A Delsarte–Yudin test of the matrices of PGL(2, 3) as a ground state of 1/r on S⁸

N = 24 classical particles lie on the unit sphere in ℝ⁹, and r is the chord between two. The energy E sums 1/r over all 276 pairs, and E₀ is its minimum. The candidate is the Möbius maps of the projective line over GF(3), as orthogonal 3×3 matrices on the vectors of zero sum, scaled to unit Frobenius norm.

Bounds are rounded outwards (lower ones down, upper ones up). Unlike other decimals, differences from a bound (also as percentages) use its printed value.

If g⁻¹g′ fixes j points, the inner product of g and g′ is (j − 1)/3. Besides the identity, the group has 9 elements with j = 0, 8 elements with j = 1, 6 elements with j = 2.

With t = x·y = 1 − r²/2, a pair has f(t) = 1/(2 − 2t)^(1/2). The zonal polynomials of S⁸ are P₁ = t, P₂ = (9t² − 1)/8, P₃ = (11t³ − 3t)/8, P₄ = (143t⁴ − 66t² + 3)/80, P₅ = (39t⁵ − 26t³ + 3t)/16, … Decimals are calculated from unrounded values, and then rounded.
t | partners n | f | P₂ | P₃ | P₄ | P₅
−1/3 | 9 | 0.612372 | 0 | 2/27 | −13/405 | −1/81
0 | 8 | 0.707107 | −1/8 | 0 | 3/80 | 0
1/3 | 6 | 0.866025 | 0 | −2/27 | −13/405 | 1/81
So E/N = ½ Σ n f = 8.18218. The candidate's structure factors S_k = 1 + Σ n P_k are S₁ = 0, S₂ = 0, S₃ = 11/9, S₄ = 221/270, S₅ = 26/27, so it's a 2-design. Any configuration's S_k are sums of squares, and for h = Σ c_k P_k,
2E/N = 24c₀ − h(1) + Σ n (f − h) + Σ_(k≥1) c_k S_k.
A bound needs h ≤ f and c₁, c₂, … ≥ 0.

Interpolating f at its own −1/3, −1/3, 0, 0, 1/3, 1/3 gives Newton coefficients 0.612372, 0.22964, 0.16369, 0.133083, 0.163878, 0.212535, and h = 0.743414 + 0.435498 P₁ + 0.329851 P₂ + 0.262116 P₃ + 0.131313 P₄ + 0.0871939 P₅. It proves E₀/N ≥ 7.9262, and misses the candidate by (c₃S₃ + c₄S₄ + c₅S₅)/2 ≈ 0.256.

In an ideal 3-design, the 23 partners would have Σt = −1, Σt² = 5/3, Σt³ = −1. Gauss quadrature puts them at the roots of 21t² + 12t − 1, that is at −0.6452, 0.0738, with weights 3.75, 19.25. Let h touch f nearby. The divided differences of f at −2/3, −2/3, 0, 0 are
order 0: 0.547723, 0.547723, 0.707107, 0.707107
order 1: 0.164317, 0.239076, 0.353553
order 2: 0.112139, 0.171716
order 3: 0.0893643
Newton's products expand as
t + 2/3 = 2/3 + P₁
(t + 2/3)² = 5/9 + (4/3) P₁ + (8/9) P₂
(t + 2/3)²t = 4/27 + (71/99) P₁ + (32/27) P₂ + (8/11) P₃
So h = 0.732806 + 0.377925 P₁ + 0.205593 P₂ + 0.0649923 P₃. The slack f − h = (t + 2/3)²t² f⁽⁴⁾(ξ)/24 is nonnegative, like every derivative of f. Hence E₀/N ≥ (24c₀ − h(1))/2 ≈ (24 × 0.732806 − 1.38132)/2, and
8.1030 ≤ E₀/N ≤ 8.1822.

These bounds differ by 0.0792, which is 20% of the 0.396 saved over random positions. Of the slack, 4.1% comes from t = −1/3, 45.7% from t = 1/3 and 50.2% from S₃. The candidate is not a ground state: numerical descent reaches a verified E/N ≤ 8.1163, which is below the candidate's E/N by 0.0659, or 83% of the gap. So 8.1030 ≤ E₀/N ≤ 8.1163.

Lower degrees give 7.96 (degree 1, contacts at −0.043) and 8.07 (degree 2, contacts at −1, 0.03).